A particle in a convex octagon

The vertices are A(3, 0), B(8, 2), C(10, 5), D(9, 7), E(7, 10), F(3, 8), G(1, 4) and H(0, 1). Bound the lowest eigenvalue λ of the continuum −∇² with hard walls.

Bounds are rounded outwards (lower ones down, upper ones up), and mean energies are rounded up. Gaps and errors come from the printed bounds.

Each side has a linear function d that vanishes on it, and a point's distance from it is d/|∇d|.

side | function | length | value at (6, 5) | length/distance
AB | d₁ = 5y + 6 − 2x | √29 | 19 | 29/19
BC | d₂ = 2y + 20 − 3x | √13 | 12 | 13/12
CD | d₃ = 25 − 2x − y | √5 | 8 | 5/8
DE | d₄ = 41 − 3x − 2y | √13 | 13 | 1
EF | d₅ = x + 13 − 2y | 2√5 | 9 | 10/9
FG | d₆ = 2x + 2 − y | 2√5 | 9 | 10/9
GH | d₇ = 3x + 1 − y | √10 | 14 | 5/7
HA | d₈ = x + 3y − 3 | √10 | 18 | 5/9

The area is S = 60, the perimeter P = 30.101, and the last column adds up to Q = 7.7267. As 7d₂ + d₄ + 12d₆ = 205, the inradius is R ≤ 205/(7√13 + √13 + 12√5) ≤ 3.682. With j = 2.4048255… the first zero of J₀, the classical inequalities for convex regions give:

name | inequality | bound
Hersch | λ ≥ (π/2R)² | 0.1820
Makai | λ ≥ (πP/4S)² | 0.1552
Faber–Krahn | λ ≥ πj²/S | 0.3028
Pólya–Szegő | λ ≤ j²Q/2S | 0.3724
Pólya | λ ≤ (πP/2S)² | 0.6211

Next, |∇ψ|² = (∂yψ)² + (∂xψ)². The longest chords in these directions are (42/5)×(0, 1) (between E and (7, 8/5)) and (17/2)×(1, 0) (between C and (3/2, 5)). On a chord t×v, the squared derivative along v costs at least π²/t², so λ ≥ π²(25/1764 + 4/289) ≥ 0.2764.

Barta's bound is the infimum of −∇²φ/φ for a positive φ. With φ = d₁^0.5 d₂^0.5 d₃^0.2 d₄^0.8 d₅^0.5 d₆^0.3 d₇^0.7 d₈^0.6 that ratio is

7.25/d₁² + 3.25/d₂² + 0.8/d₃² + 2.08/d₄² + 1.25/d₅² + 1.05/d₆² + 2.1/d₇² + 2.4/d₈² − 8/(d₁d₂) + 0.2/(d₁d₃) + 3.2/(d₁d₄) + 6/(d₁d₅) + 2.7/(d₁d₆) + 7.7/(d₁d₇) − 7.8/(d₁d₈) − 0.8/(d₂d₃) − 4/(d₂d₄) + 3.5/(d₂d₅) + 2.4/(d₂d₆) + 7.7/(d₂d₇) − 1.8/(d₂d₈) − 2.56/(d₃d₄) + 0.36/(d₃d₆) + 1.4/(d₃d₇) + 1.2/(d₃d₈) − 0.8/(d₄d₅) + 1.92/(d₄d₆) + 7.84/(d₄d₇) + 8.64/(d₄d₈) − 1.2/(d₅d₆) − 3.5/(d₅d₇) + 3/(d₅d₈) − 2.94/(d₆d₇) + 0.36/(d₆d₈).

Exact Bernstein coefficients on 24 triangles show it to be at least 0.252. At (5.6, 4.8), where d = (18.8, 12.8, 9, 14.6, 9, 8.4, 13, 17), it is 0.2528. This bound is below Faber–Krahn's.

Crouzeix–Raviart elements prove λ₂ ≥ 0.698, so Temple's bound is mean − variance/(0.698 − mean). The trial states are d₁d₂d₃d₄d₅d₆d₇d₈ times a polynomial. The mean energy and variance below belong to the polynomial that is best for Temple, and Rayleigh's upper bound has its own.

degree | terms | mean | variance | Temple | Rayleigh | gap/Rayleigh | time
0 | 1 | 0.3912 | 0.137 | no bound | 0.3912 | – | 6 ms
1 | 3 | 0.3897 | 0.129 | no bound | 0.3862 | – | 7 ms
2 | 6 | 0.3772 | 0.11294 | 0.0251 | 0.3553 | 93% | 9 ms
4 | 15 | 0.3746 | 0.09542 | 0.0795 | 0.3447 | 77% | 10 ms
6 | 28 | 0.3713 | 0.0836 | 0.1154 | 0.3407 | 66% | 20 ms
8 | 45 | 0.3672 | 0.07353 | 0.1449 | 0.3390 | 57% | 50 ms

Lehmann–Goerisch with 1126 quintic finite-element functions gives 0.3370595 ≤ λ ≤ 0.3370598. Measured from the latter, Temple's error at degree 8 is about 99 times Rayleigh's. At D, with 172.9°, ψ grows as r^1.04, but these polynomials as r².